Contact forces on a line: energy bounds for ABCD with masses 2 : 1 : 1 : 2

Particles on a continuous line, at zero total momentum, have H = Σpᵢ²/2mᵢ − Σgᵢⱼ δ(xᵢ − xⱼ), with ħ = 1, masses m_A = 2, m_B = 1, m_C = 1 and m_D = 2, and couplings g_AB = 2, g_AC = 2, g_AD = 1, g_BC = 0, g_BD = 1 and g_CD = 0. Bound the bottom E of the spectrum of ABCD, and test its stability.

Bounds given as decimals are rounded outwards (lower ones down, upper ones up), and decimal values of ε down. Percentages come from the printed numbers.

Pairs. If the kinetic energy is shared out as Σaᵢⱼpᵢⱼ², with pᵢⱼ conjugate to xᵢ − xⱼ, each attractive pair contributes at least −g²/4a. With μ the reduced mass, the naive a = 1/(6μ) drops the pairs' overall motion, and Hall and Post's a = (mᵢ + mⱼ)/(2μΣm) does not. Their optimized version also mixes spectators' momenta into each pᵢⱼ (particles are numbered alphabetically). Percentages are gaps to the best upper bound, relative to its size.
The attractive pairs AB, AC, AD and BD get a = (1/4, 1/4, 1/6, 1/4) and E ≥ −4 − 4 − 3/2 − 1 = −21/2 (150%), or a = (3/8, 3/8, 1/3, 3/8) and E ≥ −8/3 − 8/3 − 3/4 − 2/3 = −27/4 (61%). With p₁₂ = (p₁ − p₂)/2 + (26/87)p₃ + (9/58)p₄, p₁₃ = (p₁ − p₃)/2 + (81/232)p₂ + (37/116)p₄, p₁₄ = (p₁ − p₄)/2 + (29/178)p₂ + (47/178)p₃ and p₂₄ = (p₂ − p₄)/2 + (1/116)p₁ − (5/232)p₃, the shares can be a = (0.6142, 0.7072, 0.3138, 0.3477), rounded down, and E ≥ −4.558 (8.5%).

Orderings. Cut space into the orderings of the particles, and split each contact's g into shares y and y′ for the two orderings that meet there. In one ordering, give the particles numbers u that step up by y from left to right. Completing the squares |∂ᵢΨ + 2mᵢuᵢΨ|², with Σmu shifted to 0, absorbs those shares and leaves the energy ε = −2[Σmu² − (Σmu)²/Σm], so E ≥ min ε. One choice is y = g/2. Another is Barta's, 2mᵢuᵢ = −∂ᵢ ln ψ for ψ = exp(−Σκᵢⱼ|xᵢ − xⱼ|) with κ = μg, and then ε is ψ's local energy. Mirror images are counted together.
Here κ = 4/3 (AB), 4/3 (AC), 1 (AD), 0 (BC), 2/3 (BD) and 0 (CD).
ordering | ε for y = g/2 | 2mu from ψ | its ε
ABCD | −8/3 | −11/3, 2/3, 4/3, 5/3 | −31/6
ABDC | −65/12 | −11/3, 2/3, 5/3, 4/3 | −31/6
ACBD | −14/3 | −11/3, 4/3, 2/3, 5/3 | −31/6
ACDB | −15/4 | −11/3, 4/3, 1/3, 2 | −113/18
ADBC | −2 | −11/3, 1/3, 2, 4/3 | −113/18
ADCB | −2/3 | −11/3, 1/3, 4/3, 2 | −113/18
BACD | −20/3 | −2, −1, 4/3, 5/3 | −23/6
BADC | −41/12 | −2, −1, 5/3, 4/3 | −23/6
BCAD | −14/3 | −2, −4/3, 5/3, 5/3 | −77/18
BDAC | −14/3 | −2, −1/3, 1, 4/3 | −19/6
CABD | −10 | −4/3, −1, 2/3, 5/3 | −37/18
CBAD | −14/3 | −4/3, −2, 5/3, 5/3 | −77/18
Halving is limited by CABD, where u = (0, 1, 2, 5/2) and E ≥ −2[37/2 − 9²/6] = −10 (138%). Barta's choice is limited by ACDB, and gives E ≥ −113/18 (49%).

Best shares. Maximizing min ε, with y + y′ ≥ g at each contact, is a convex problem, whose solution is rounded here. The last column compares its multipliers with the orderings' probabilities in the best one-term trial state, each rounded so that they add up to 1.
ordering | y | ε | probability
ABCD | 1.158, 0.242, −0.171 | −4.257 | 0.056 / 0.052
ABDC | 1.064, 0.184, 0.171 | −4.258 | 0.074 / 0.066
ACBD | 1.308, −0.242, 0.246 | −4.254 | 0.063 / 0.061
ACDB | 1.292, −0.462, 0.754 | −4.254 | 0.073 / 0.058
ADBC | 0.764, 0.816, −0.271 | −4.252 | 0.075 / 0.060
ADCB | 0.841, 0.462, 0.271 | −4.252 | 0.053 / 0.045
BACD | 0.842, 0.931, −0.265 | −4.253 | 0.087 / 0.089
BADC | 0.936, 0.598, 0.265 | −4.252 | 0.110 / 0.113
BCAD | 0.202, 1.069, 0.159 | −4.255 | 0.081 / 0.081
BDAC | 0.869, 0.402, 0.708 | −4.257 | 0.119 / 0.130
CABD | 0.692, 0.777, 0.131 | −4.259 | 0.105 / 0.137
CBAD | −0.202, 1.223, 0.236 | −4.253 | 0.104 / 0.108
So E ≥ −4.259, and with six decimals in y, E ≥ −4.255 (1.3%, 0.1 s).

Upper bounds. The state exp(−Σ c × gap between neighbours) is continuous if each rate c depends only on the two groups that the gap separates, and an ordering then has weight Π1/c, as does its mirror image.
Barta's ψ has c = 11/3 (A|BCD), 2 (B|ACD), 4/3 (C|ABD), 5/3 (D|ABC), 3 (AB|CD), 7/3 (AC|BD) and 10/3 (AD|BC), and the weighted mean of its ε gives E ≤ −221/54. Rates (3.4, 2, 1.5, 1.9, 3, 2.6, 3.3) give −4.164, and a sum of six such terms gives −4.200 (4.0 s).

Result. The same method bounds the fragments, whose energies are the break-up thresholds. For the whole cluster, −4.255 ≤ E ≤ −4.200. The thresholds obey E(ABD) ≥ −2.782, E(ABC) ≥ −2.746, E(ACD) ≥ −1.901 and E(BD) + E(AC) ≥ −1.667, and the rest are no lower than the last, so ABCD is stable by at least 1.4.